The magnetization curve of the spin-(1, ½) Heisenberg cross-coupled ladder

Each cell n ∈ ℤ has spins aₙ and bₙ of lengths 1 and ½ (ħ = 1), and

H = H₀ − h Sᶻ_total, with H₀ = Σₙ [aₙ·aₙ₊₁ + bₙ·bₙ₊₁ + 0.25 aₙ·bₙ + 0.5 (aₙ·bₙ₊₁ + bₙ·aₙ₊₁)].

Bound M, the ground state's Sᶻ per cell, for h ≥ 0.

Bounds on energies, M and h are rounded outwards (lower ones down, upper ones up). Widths come from the printed bounds.

Let e(h) be the ground-state energy per cell. At h = 2.8, the translates of

K = 0.55 a₁·a₂ + 0.45 a₂·a₃ + b₁·b₂ + 0.5 a₁·b₁ − 0.25 a₂·b₂ + 0.5 a₁·b₂ + 0.35 b₁·a₂ + 0.15 b₂·a₃ − 0.95 aᶻ₁ − 1.4 aᶻ₂ − 0.45 aᶻ₃ − 1.1 bᶻ₁ − 1.7 bᶻ₂

add up to H. The lowest sectors of K begin at −3.157 for total Sᶻ = 0 (26 states), −3.3234 for 1 (22), −3.322 for 2 (13) and −3.044 for 3 (5). So e(2.8) ≥ −3.324.

Below, L ≤ e comes in the same way from clusters of up to nine spins, with optimized weights. These are separate certificates, which are not printed, and L(2.8) = −3.167 improves on the bound from K. A matrix-product state with ⟨H₀⟩ ≤ ε and magnetization m (both rounded safely) gives e ≤ U = ε − hm, rounded up. Reversing all spins shows that M ≥ 0 for h > 0. A ground state at h is a trial state at h′, so (h′ − h)M ≤ U(h) − L(h′), and the best h′ on each side gives the last column. A cluster certificate proves M = 1.5 for h > 4.806.

h | ε | m | U | L | proved M
0 | −2.1169 | 0 | −2.1169 | −2.204 | within ±0.20
0.4 | −2.1015 | 0.0674 | −2.1284 | −2.219 | 0 to 0.29
0.8 | −2.0388 | 0.1711 | −2.1756 | −2.269 | 0 to 0.39
1.2 | −1.9254 | 0.2844 | −2.2666 | −2.353 | 0.05 to 0.50
1.6 | −1.7588 | 0.4032 | −2.4039 | −2.483 | 0.16 to 0.62
2 | −1.5357 | 0.5271 | −2.5899 | −2.659 | 0.29 to 0.73
2.4 | −1.2537 | 0.6552 | −2.8261 | −2.894 | 0.42 to 0.86
2.8 | −0.9146 | 0.7856 | −3.1142 | −3.167 | 0.56 to 0.97
3.2 | −0.5242 | 0.9158 | −3.4547 | −3.508 | 0.71 to 1.09
3.6 | −0.0889 | 1.0438 | −3.8465 | −3.887 | 0.84 to 1.19
4 | 0.3797 | 1.1672 | −4.2891 | −4.322 | 1.00 to 1.30
4.4 | 0.8862 | 1.2878 | −4.7801 | −4.808 | 1.14 to 1.37
4.8 | 1.7709 | 1.4783 | −5.3249 | −5.3262 | 1.29 to 1.5
5.2 | 1.875 | 1.5 | −5.925 | −5.925 | 1.5

The trial magnetization rises at every step of this grid until it saturates.

At h = 2.4, the rows 1.6 and 2.8 give (−2.483 + 2.8261)/0.8 ≤ M ≤ (−2.8261 + 3.167)/0.4. That interval depends on the cluster (a run of sites in the order a₁, b₁, a₂, …) as follows. The row a₁…a₃ beats the −3.324 of K on the same cluster, because K has simple weights in place of the optimal ones.

best of up to three clusters of each length, by the sum of both L | L(1.6) | L(2.8) | M(2.4) | width, as a part of saturation | time
a₁…b₂ | −2.931 | −3.482 | 0 to 1.5 | 100% | 0.03 s
a₁…a₃ | −2.726 | −3.319 | 0.12 to 1.24 | 75% | 0.07 s
a₁…b₃ | −2.586 | −3.262 | 0.30 to 1.09 | 53% | 0.2 s
a₁…a₄ | −2.543 | −3.212 | 0.35 to 0.97 | 41% | 0.7 s
a₁…b₄ | −2.5 | −3.197 | 0.40 to 0.93 | 35% | 1 s
first table (up to 9 spins) | −2.483 | −3.167 | 0.42 to 0.86 | 29% | 5 s

The rounded table can't prove an exactly flat plateau, but it limits how wide one can be. A state of magnetization M has ⟨H₀⟩ ≥ L + hM for every row of the first table. To be a ground state it must lie at or below every trial energy, which is possible only between the fields listed here for chosen values of M.

M | ⟨H₀⟩ ≥ | lowest h | highest h
0 | −2.204 | 0 | (−2.0388 + 2.204)/0.1711 ≤ 0.97
1/2 | −1.659 | (−1.659 + 1.9254)/(0.5 − 0.2844) ≥ 1.23 | (−0.9146 + 1.659)/(0.7856 − 0.5) ≤ 2.61
1 | −0.287 | (−0.287 + 0.9146)/(1 − 0.7856) ≥ 2.92 | (0.3797 + 0.287)/(1.1672 − 1) ≤ 3.99